Is there a gap in a qubit chain with the move 001 ↔ 010?

Each site of an infinite chain has the states |0⟩, |1⟩, and H = Σhᵢ, where hᵢ acts on 3 consecutive sites as P₁ + P₂, with orthogonal projectors on
P₁: 3|001⟩ − 2|010⟩
P₂: the span of |011⟩, |101⟩, |110⟩
Bound Δ, the infimum of the positive spectrum over all finite defects and domain walls between zero-energy states.

All bounds are rounded outwards (lower ones down, upper ones up). The percentage width comes from the printed bounds, as does the percentage after “at least”, which is rounded down.

The moves conserve the count N(1). Up to period 3, the repeating patterns on which no term acts are 0 and 1.

Upper bounds. H maps a finite defect in such patterns only to other shapes and positions of it, and any positive level among these is at least Δ (z is the Bloch phase per step, tried at ±1). A search of hundreds of defects for low levels gave these examples:
- …111 00 111… and …111 010 111… form a closed class, which stays in place. On it 13H = [[35,−6], [−6,56]]. Here the lowest level is (91 − 3√65)/26 ≤ 2.570.
- …111 000… cannot move. On it H = 1.
- …000 1 000… only hops, in steps of 1. On it 13H = 13 − 6z − 6z⁻¹. At z = 1 this is 1/13.

On 4 sites, h₁+h₂ splits the strings on which it acts into connected classes:
0001 0010 0100: [[9,−6,0], [−6,13,−6], [0,−6,4]]/13, eigenvalues 0, 7/13, 19/13
0011 0101: [[22,−6], [−6,17]]/13, eigenvalues 1, 2
0110 (and 2 more with this spectrum): 2
0111 (and 2 more with this spectrum): 1
1001 1010: [[9,−6], [−6,17]]/13, characteristic polynomial 13x² − 26x + 9, eigenvalues (13 − 2√13)/13, (13 + 2√13)/13

On 5 sites, h₁+h₂+h₃ has these classes:
00001 00010 00100 01000: [[9,−6,0,0], [−6,13,−6,0], [0,−6,13,−6], [0,0,−6,4]]/13, characteristic polynomial x(x − 1)(169x² − 338x + 97), eigenvalues 0, (13 − 6√2)/13, 1, (13 + 6√2)/13
00011 00101 00110 01001 01010: [[22,−6,0,0,0], [−6,26,0,−6,0], [0,0,35,0,−6], [0,−6,0,13,−6], [0,0,−6,−6,21]]/13, eigenvalues 0.593, 1.38, 1.70, 2.44, …
00111 01011 (and 2 more with this spectrum): [[22,−6], [−6,30]]/13, characteristic polynomial 13x² − 52x + 48, eigenvalues (26 − 2√13)/13, (26 + 2√13)/13
01100 (and 3 more with this spectrum): 2
01101 (and 2 more with this spectrum): 3
01111 (and 3 more with this spectrum): 1
10001 10010 10100: [[9,−6,0], [−6,13,−6], [0,−6,17]]/13, characteristic polynomial (x − 1)(169x² − 338x + 81), eigenvalues (13 − 2√22)/13, 1, (13 + 2√22)/13

A short certificate, checked exactly, is M = 0.7{h₁,h₂} + 0.3{h₂,h₃} + {h₁,h₃} + ΣᵢΣ_P aᵢ(P) Pᵢ ≥ 0, where h = ΣP:
projector | a₁, a₂, a₃ | 1 − Σa
P₁ | 0.33, 0.45, 0.15 | 0.07
P₂ | 0.47, 0.2, 0.26 | 0.07
The anticommutators have total weight 1 at each distance up to 2, as in H², and farther terms commute and have products ≥ 0. So the translates of M add up to at most H² − 0.07H, and Δ ≥ 0.07.

Lower bounds. Let εₘ be the least nonzero level of m consecutive terms with open ends. Terms more than 2 apart commute, so their products are ≥ 0, and ‖h‖ ≤ 1. Squaring the block and adding its translates, as Knabe did, then gives Δ ≥ (mεₘ − 2²)/(m − 2), which no length below makes positive. More flexibly, a semidefinite program makes Σᵢⱼhᵢhⱼ/(m − |i − j|) − γΣhᵢ/m + Y⊗1 − 1⊗Y ≥ 0 on the block, where Y acts on the excited states of m − 1 terms, within each class of strings that they connect. Over all translates Y cancels and only distant products are missing, so H² ≥ γH and Δ ≥ γ.
m | largest matrix | εₘ ≥ | in the class of | unknowns in Y | γ | seconds
3 | 5 | 0.2783 | 10001 | 15 | 0.0769230 | 0.08
4 | 9 | 0.2065 | 100001 | – | not run | 0.03
5 | 14 | 0.1683 | 1000001 | – | not run | 0.05
6 | 28 | 0.1454 | 10000001 | – | not run | 0.1
7 | 48 | 0.1304 | 100000001 | – | not run | 0.2
8 | 90 | 0.1199 | 1000000001 | – | not run | 0.4
9 | 165 | 0.1123 | 10000000001 | – | not run | 0.6

What mattered at m = 3. Each version of that inequality is limited by a worst block state (uncertified), whose products at distance 0, 1, … add up to about the best γ, in units of its energy. With Y = 0 it has 29, 50, 21% of its energy on successive terms, whereas Y forces equal shares.
version | % of its energy in the leading parts of h | products by distance | γ
Y = 0 | P₁: 70, P₂: 30 | 1.000, −1.082, ≈0 | none
full | P₁: 100 | 1.0000, −0.9231, ≈0 | 0.0769230

So 0.0769230 ≤ Δ ≤ 1/13, a width of under 0.001% of the upper bound. The level ε₉ exceeds Δ by at least 45%.